23 free fermions in a polyomino of 14 squares

· A · · ·
B C · D E
F G H I ·
J K L M ·
· N · · ·

A to N are unit squares. Spinless fermions fill the lowest 23 levels λₙ of the continuum −∇² in their union, which has hard walls. Bound each level and the total energy. Which level is sin πx sin πy?

Bounds are rounded outwards (lower ones down, upper ones up). Gaps and percentages come from the printed bounds.

With area 14, the Li–Yau bound on the sum is 2π×23²/14 ≥ 237.4. Cutting the region into rectangles, and freeing each side that isn't entirely wall, lowers every level. A rectangle's levels are π² times the sum of (half-waves/length)² along x and y:

piece | size | hard on | levels/π²
AC | 1×2 | right, top | (1/2)² + (1/4)² = 5/16; (1/2)² + (3/4)² = 13/16; (1/2)² + (5/4)² = 29/16; (3/2)² + (1/4)² = 37/16; too high: (3/2)² + (3/4)² = 45/16
B | 1×1 | left, top | (1/2)² + (1/2)² = 1/2; too high: (1/2)² + (3/2)² = 5/2
DE | 2×1 | left, right, top | (1/2)² + (1/2)² = 1/2; 1 + (1/2)² = 5/4; too high: (1/2)² + (3/2)² = 5/2
FGHIJKLM | 4×2 | left, right | (1/4)² + 0 = 1/16; (1/2)² + 0 = 1/4; (1/4)² + (1/2)² = 5/16; (1/2)² + (1/2)² = 1/2; (3/4)² + 0 = 9/16; (3/4)² + (1/2)² = 13/16; 1 + 0 = 1; (1/4)² + 1 = 17/16; (1/2)² + 1 = 5/4; 1 + (1/2)² = 5/4; (3/4)² + 1 = 25/16; (5/4)² + 0 = 25/16; (5/4)² + (1/2)² = 29/16; 1 + 1 = 2; (3/2)² + 0 = 9/4; (1/4)² + (3/2)² = 37/16; too high: (1/2)² + (3/2)² = 5/2
N | 1×1 | left, right, bottom | 1 + (1/2)² = 5/4; too high: 1 + (3/2)² = 13/4

Hard partitions raise every level:

piece | size | levels/π²
AC | 1×2 | 1 + (1/2)² = 5/4; 1 + 1 = 2; 1 + (3/2)² = 13/4; too high: 2² + (1/2)² = 17/4
B, N | 1×1 | 1 + 1 = 2; too high: 1 + 2² = 5
DE | 2×1 | (1/2)² + 1 = 5/4; 1 + 1 = 2; (3/2)² + 1 = 13/4; too high: (1/2)² + 2² = 17/4
FGHIJKLM | 4×2 | (1/4)² + (1/2)² = 5/16; (1/2)² + (1/2)² = 1/2; (3/4)² + (1/2)² = 13/16; (1/4)² + 1 = 17/16; (1/2)² + 1 = 5/4; 1 + (1/2)² = 5/4; (3/4)² + 1 = 25/16; (5/4)² + (1/2)² = 29/16; 1 + 1 = 2; (1/4)² + (3/2)² = 37/16; (1/2)² + (3/2)² = 5/2; (3/2)² + (1/2)² = 5/2; (5/4)² + 1 = 41/16; (3/4)² + (3/2)² = 45/16; 1 + (3/2)² = 13/4; (3/2)² + 1 = 13/4; too high: (7/4)² + (1/2)² = 53/16

Crouzeix–Raviart levels μₙ on triangles of diameter at most h give 1/λₙ ≤ 1/μₙ + (0.1893h)² (Liu). This proves λ₂₆ ≥ 31.6, which lets the Lehmann–Goerisch method turn 25 piecewise polynomial Ritz functions into lower bounds. Level by level, there are four lower bounds and two upper ones:

n | ≥ cut | ≥ enclosing 5×5 box | ≥ Liu | ≥ Lehmann | ≤ Ritz | ≤ partitioned
1 | 0.61 | 0.78 | 2.36 | 2.37963 | 2.37965 | 3.09
2 | 2.46 | 1.97 | 4.09 | 4.10779 | 4.10781 | 4.94
3 | 3.08 | 1.97 | 5.67 | 5.71111 | 5.71113 | 8.02
4 | 3.08 | 3.15 | 7.48 | 7.52665 | 7.52667 | 10.49
5 | 4.93 | 3.94 | 9.01 | 9.10214 | 9.10218 | 12.34
6 | 4.93 | 3.94 | 9.28 | 9.37720 | 9.37724 | 12.34
7 | 4.93 | 5.13 | 10.90 | 10.98107 | 10.98110 | 12.34
8 | 5.55 | 5.13 | 11.76 | 11.83356 | 11.83358 | 12.34
9 | 8.01 | 6.71 | 12.01 | 12.09485 | 12.09488 | 15.43
10 | 8.01 | 6.71 | 14.17 | 14.28575 | 14.28579 | 17.89
11 | 9.86 | 7.10 | 14.70 | 14.79430 | 14.79432 | 19.74
12 | 10.48 | 7.89 | 15.48 | 15.58976 | 15.58979 | 19.74
13 | 12.33 | 7.89 | 17.07 | 17.20657 | 17.20659 | 19.74
14 | 12.33 | 9.86 | 17.88 | 18.02529 | 18.02533 | 19.74
15 | 12.33 | 9.86 | 19.33 | 19.51515 | 19.51520 | 19.74
16 | 12.33 | 10.26 | 19.60 | 19.73920 | 19.73921 | 22.83
17 | 15.42 | 10.26 | 21.97 | 22.22531 | 22.22542 | 24.68
18 | 15.42 | 11.44 | 22.97 | 23.22368 | 23.22382 | 24.68
19 | 17.88 | 11.44 | 23.13 | 23.39197 | 23.39212 | 25.30
20 | 17.88 | 12.63 | 24.39 | 24.68132 | 24.68152 | 27.76
21 | 19.73 | 13.42 | 25.79 | 26.11829 | 26.11866 | 32.08
22 | 22.20 | 13.42 | 26.05 | 26.33729 | 26.33769 | 32.08
23 | 22.82 | 14.60 | 27.54 | 27.84654 | 27.84725 | 32.08

Below, bracketing sums the cut and partitioned columns, and the finer Liu row and the last row sum theirs. The other rows are separate runs. Rows with a polynomial degree use Lehmann–Goerisch and Ritz, on meshes that are plain or graded towards the re-entrant corners. Liu's totals are compared with the last upper bound.

method | size | total ≥ | total ≤ | gap/upper | time
bracketing | 5 and 5 pieces | 246 | 430 | 43% | –
Liu, h = 0.35 | 628 edges | 323.1 | – | 12% | 90 ms
Liu, h = 0.088 | 10576 edges | 362.6 | – | 0.96% | 1.8 s
degree 2 | 181 functions | no bound, as Ritz value 25 is 33.14 | 381.9 | – | 20 ms
degree 3 | 439 functions | 357.2 | 367.2 | 2.7% | 60 ms
degree 3, graded | 1051 functions | 364.5 | 366.6 | 0.57% | 0.1 s
degree 5, graded | 4771 functions | 366.0944 | 366.0970 | 0.00071% | 0.7 s

The function sin πx sin πy vanishes on every grid line, so 2π² = 19.739… is an exact level. Only the enclosure of λ₁₆ contains it, so it is that level, and simple. It has 14 nodal domains, where Courant's theorem allows 16.